Casimir bounds for Fe₅ as a sulfide-bridged cubane with a dangling site

All 5 sites are Fe³⁺ (s = 5/2). H = Σ J Sᵢ·Sⱼ over 7 bonds (model values, cm⁻¹):
J = 300 on 1–4, 2–4, 3–4, 4–5
J = 250 on 1–2, 1–3, 2–3
Bound E₀, the lowest of its 7776 energies, by splitting H into solvable pieces.

Bounds are rounded outwards (lower ones down, upper ones up). Gaps come from the printed bounds.

If H is a sum of pieces, E₀ is at least the sum of their lowest eigenvalues. S(A) sums the spins on the sites A, so S(A)² = Σ s(s+1) + 2Σ Sᵢ·Sⱼ. Two such spins of sizes a and b, coupled to c (written a ⊗ b → c), have S(A)·S(B) = [c(c+1) − a(a+1) − b(b+1)]/2. Images are under the 6 symmetries generated by (2 3) and (1 2).

Minimizing each bond, E₀ ≥ −3×250×(5/2)×(5/2 + 1) − 4×300×(5/2)×(5/2 + 1) = −17062.5. That would need S₄·S(1,2,3,5) = −4×8.75 = −35, below its minimum −27.5.

A star is a site with some of its neighbours. A linear program shares the couplings among stars:
  300 S₄·S(1,2,3,5) ≥ −300×(5/2)×(10 + 1) = −8250
  125 S₁·S(2,3) ≥ −125×(5/2)×(5 + 1) = −1875; likewise S₂·S(1,3) and S₃·S(1,2)
Pairs in several pieces get their full J: 2×125 = 250 on 1–2 (and pairs equivalent by symmetry). So E₀ ≥ −8250 − 3×1875 = −13875. No weights do better: ⟨Sᵢ·Sⱼ⟩ = −7.5 on 1–2, 1–3, 2–3; −6.25 on 1–4, 2–4, 3–4; −8.75 on 4–5 obeys all such inequalities at this energy. But it makes S(1,2,3,4)² = 35 + 2×(−3×7.5 − 3×6.25) = −47.5, below its minimum 0.

Adding triangles and tetrahedra:
  125 S(1,2,3,4)² ≥ 0
  50 S₄·S(1,5) ≥ −50×(5/2)×(5 + 1) = −750; likewise S₄·S(2,5) and S₄·S(3,5)
  150 S₄·S₅ ≥ −150×(5/2)×(5/2 + 1) = −1312.5
Pairs in several pieces get their full J: 250 + 50 = 300 on 1–4; 150 + 3×50 = 300 on 4–5 (and pairs equivalent by symmetry). Subtract the squares' s(s+1) terms, 500×8.75 = 4375. So E₀ ≥ −3×750 − 1312.5 − 4375 = −7937.5. Bicliques such as S(1,2)·S(3,4) gain nothing.

S(A)², S(B)² and S(A)·S(B) commute, so mixed pieces are solvable too, bonded or not:
  300 S₄·S(1,2,3,5) + 65 S(1,2,3,5)² is least at 5/2 ⊗ 5 → 5/2: 300×(−15) + 65×30 = −2550
  −130 S₅·S(1,2,3) + 60 S(1,2,3)² is least at 5/2 ⊗ 5/2 → 5: −130×6.25 + 60×8.75 = −287.5
Pairs in several pieces get their full J: 130 + 120 = 250 on 1–2; 130 − 130 = 0 on 1–5. Subtract the squares' s(s+1) terms, 440×8.75 = 3850. So E₀ ≥ −2550 − 287.5 − 3850 = −6687.5.

Any state's mean energy bounds E₀ from above. A collinear state with 2, 4 down frustrates 1–3, 2–4 and gives −3×1875 − 2×1562.5 + 1562.5 + 1875 = −5312.5. In a coupled state Sᵢ acts as gᵢS(A) (projection theorem), with g = 1 at first. Joining A to B adds the energy K times the product S(A)·S(B), where K = Σ J gᵢgⱼ over the bonds between them:
  Align S(3,5) to 5: g = 1/2.
  S₁ with S₂, 5/2 ⊗ 5/2 → 0: product (0 − 8.75 − 8.75)/2 = −8.75, K = 250, energy −2187.5.
  S(3,5) with S₄, 5 ⊗ 5/2 → 5/2: product (8.75 − 30 − 8.75)/2 = −15, K = 2×300×(1/2) = 300, energy −4500.
So E₀ ≤ −2187.5 − 4500 = −6687.5, with S = 5/2 carried by S(3,4,5).

method | certified E₀ | relative gap to −6687.5
7 bonds | ≥ −17062.5 | 155%
+ 23 stars | ≥ −13875.0 | 107%
+ 5 triangles and tetrahedra | ≥ −7937.5 | 19%
+ 3 bicliques | ≥ −7937.5 | 19%
2 pieces as above | ≥ −6687.5 | 0
SDP, ⟨O†O⟩ ≥ 0 for O linear in the spins (4 moments, <0.1 s) | ≥ −7481.3 | 12%
SDP, O quadratic (20 moments, <0.1 s) | ≥ −6687.51 | <0.001%
collinear | ≤ −5312.5 | 21%
coupled | ≤ −6687.5 | 0

The bounds meet: E₀ = −6687.5 cm⁻¹ exactly, and the coupled state minimizes every piece of the last split at once.